Quantum Max Cut on a graph with 7 vertices and 11 edges

On 7 qubits, hᵢⱼ = (1 − SWAPᵢⱼ)/2 projects on a singlet. Bound the top eigenvalue λ of Σ hᵢⱼ over the 11 edges 1–2, 1–7, 2–3, 2–4, 2–7, 3–4, 4–5, 4–6, 5–6, 5–7, 6–7.

Bounds are rounded outwards (lower ones down, upper ones up). Percentages come from the printed bounds, and the share of λ that the matching achieves is rounded down.

Any state's score bounds λ from below. A maximum cut, {1,3,4,7} | {2,5,6}, misses 1–7, 3–4, 5–6, and scores 8/2 as a product state. Singlets on the matching 2–3, 4–6, 5–7 leave 1/4 on the other edges, and score 3 + 8/4 = 5.

From above, a star of d edges has Σh ≤ (d+1)/2, so the positive parts of 2⟨h⟩ − 1 form a fractional matching. Its dual, yᵢ + yⱼ ≥ 1 with y = 1/2 on every vertex, gives λ ≤ (11 + 3.5)/2 = 7.25.

Squares of Hermitian operators are nonnegative, and expand by h² = h and {hᵢⱼ, hᵢₖ} = (hᵢⱼ + hᵢₖ − hⱼₖ)/2. Images are under the 4 symmetries generated by (5 6) and (1 3)(4 7).
  (3 − 2(h₁₂ + h₁₇ + h₂₇))² = 9 − 6(h₁₂ + h₁₇ + h₂₇), weight 1, 2 images
  (3 − 2(h₄₅ + h₄₆ + h₅₆))² = 9 − 6(h₄₅ + h₄₆ + h₅₆), weight 1, 2 images
The weighted sum is ≥ 0, with constant 2×9 + 2×9 = 36. Each coefficient of −h should reach 6:
  1–2, 2–3: 6
  1–7, 3–4: 6
  2–4, 2–7: 6
  4–5, 4–6, 5–7, 6–7: 6
  5–6: 2×6 = 12
So λ ≤ 36/6 = 6.

Diagonalization certifies 5.64666 ≤ λ ≤ 5.64667. Measured from the lower end, the stars are 28% off and these squares 6.3%. At level k of a hierarchy, a semidefinite program finds the best sum of squares of degree-k polynomials in Paulis or swaps:
  Pauli level 1 (10 moments): λ ≤ 7.2501, 28% off
  swap level 1 (47 moments): λ ≤ 5.7387, 1.6% off
  Pauli level 2 (47 moments): λ ≤ 5.6621, 0.27% off
  swap level 2 (81 moments, 0.4 s): λ ≤ 5.64667, <0.001% off

Uncertified ⟨h⟩ at swap level 1 (in brackets, the top eigenstate), for one edge of each symmetry class: 0.70 (0.73) on 1–2, 0.44 (0.37) on 1–7, 0.32 (0.28) on 2–4, 0.68 (0.72) on 4–5, 0.10 (0.00) on 5–6.

Total spin 7/2 scores 0. For each lower total spin S, the top eigenvalue, and its bound from swap level 1 with ⟨hS²⟩ = S(S+1)⟨h⟩ imposed:
  S = 5/2, irrep [6,1], dimension 7 − 1 = 6: 3; bound 3.001
  S = 3/2, irrep [5,2], dimension 21 − 7 = 14: x/2 ≈ 5.043, where x⁴ − 26x³ + 235x² − 858x + 1076 = 0; bound 5.062
  S = 1/2, irrep [4,3], dimension 35 − 21 = 14: x/2 ≈ 5.647, where x⁴ − 30x³ + 319x² − 1408x + 2160 = 0; bound 5.710
Only S = 1/2 has a bound reaching λ.

By the printed squares alone, the matching achieves 5/6 ≥ 83.3% of λ.